A lower bound worked in full for ZnF₂ with F1–Zn–F2 at 105°, (4e, 3o)

The model geometry is linear, with these bond lengths in Å: each Zn–F 1.73. From there the angle F1–Zn–F2 is set to 105°. H is the Coulomb Hamiltonian of 4 electrons in the 3 natural orbitals of a ¹A₁ CASSCF/cc-pVDZ solution, with 22 inner orbitals (11 a₁, 1 a₂, 3 b₁, 7 b₂) kept full.

Orbitals (C2v labels; main atomic weights; outer means beyond the valence shells):
1 (b₁): nonbonding π; F 2p 98%
2 (a₂): nonbonding π; F 2p 100%
3 (b₁): partly outer F p

With E_pq = Σ_σ a†_pσ a_qσ, and leaving out the constant energy of the nuclei and inner orbitals, H = Σ h_pq E_pq + ½ Σ (pq|rs)(E_pq E_rs − δ_qr E_ps). The integrals below, rounded to whole millihartrees (mEh), define this finite model, whose lower bounds say nothing about the continuum. Those not related to them by permutation symmetry are zero.
h₁₁ = −1768, h₂₂ = −1779, h₃₃ = −508, h₁₃ = −250
(11|11) = 504, (22|22) = 531, (33|33) = 401, (11|22) = 517, (11|33) = 436, (22|33) = 444
(12|12) = 325, (13|13) = 92, (23|23) = 98
(11|13) = 122, (12|23) = 138, (13|22) = 130, (13|33) = 92

Enclose its lowest singlet energy E by a trial state and a certificate short enough to check.

Energy bounds are rounded outwards (lower ones down, upper ones up), and floors on eigenvalues are rounded down. Gaps come from the printed energies.

The determinant Φ with occupations |220⟩ has E₀ = 2h₁₁ + 2h₂₂ + (11|11) + (22|22) + 4(11|22) − 2(12|12) = −4641. These orthogonal functions have its spin:
E₃₂²Φ/2, with coupling to Φ (23|23) = 98, lies −2h₂₂ + 2h₃₃ − (22|22) + (33|33) − 4(11|22) + 4(11|33) + 2(12|12) − 2(13|13) = 2554 above it
E₃₁²Φ/2, with coupling to Φ (13|13) = 92, lies −2h₁₁ + 2h₃₃ − (11|11) + (33|33) − 4(11|22) + 4(22|33) + 2(12|12) − 2(23|23) = 2579 above it
On Φ and these, H − E₀ has the lower triangle [0; 98, 2554; 92, 325, 2579]. The coefficients 1, −0.03, −0.03 give E ≤ −4641 − 6.1953/1.0018 ≤ −4647.18. Full CI, which is numerically exact, gives E ≤ −4647.239, so the correlation energy E₀ − E is 6.239 mEh.

On 4 electrons, H is a sum over pairs of K = (h + h′)/3 + v, where h and h′ act on the pair's two electrons and v is their repulsion. A singlet has on average 3 singlet and 3 triplet pairs. Each costs at least K's lowest eigenvalue for its spin (the D condition). The normalized pair 11 has 2×(−1768)/3 + 504 = −674.7, and 12 has (−1768 − 1779)/3 + 517 ± 325. Here are K's blocks, as rounded lower triangles, each with a floor on its eigenvalues that was proved by exact elimination.
Singlet 11, 13, 22, 33: [−674.7; 54.7, −230.7; 325.0, 195.2, −655.0; 92.0, 12.3, 98.0, 62.3] ≥ −1003.0
Singlet 12, 23: [−340.3; 184.7, −220.3] ≥ −474.6
Triplet 12, 23: [−990.3; 91.3, −416.3] ≥ −1004.6
Triplet 13: at least −414.7
So E ≥ −3×1003.0 − 3×1004.6 = −6022.8, a gap of 22048% of the correlation energy.

Holes give the Q condition. The full shell has the Fock elements F₁₁ = −1768 + 504 + 2×517 − 325 + 2×436 − 92 = 225, F₂₂ = −1779 + 531 + 2×517 − 325 + 2×444 − 98 = 251, F₃₃ = −508 + 401 + 2×436 − 92 + 2×444 − 98 = 1463 and F₁₃ = 86, and the energy tr(h + F) = −2116. Its 2 holes have −F for h and the same repulsion, and form one singlet pair.
Singlet 11, 13, 22, 33: [54.00; 50.91, −1160.00; 325.00, 195.16, 29.00; 92.00, 8.49, 98.00, −2525.00] ≥ −2531.24
Singlet 12, 23: [366.00; 182.00, −1172.00] ≥ −1193.25
So E ≥ −2116 − 2531.24 = −4647.24, which is exact but for rounding, since any state of one pair is allowed.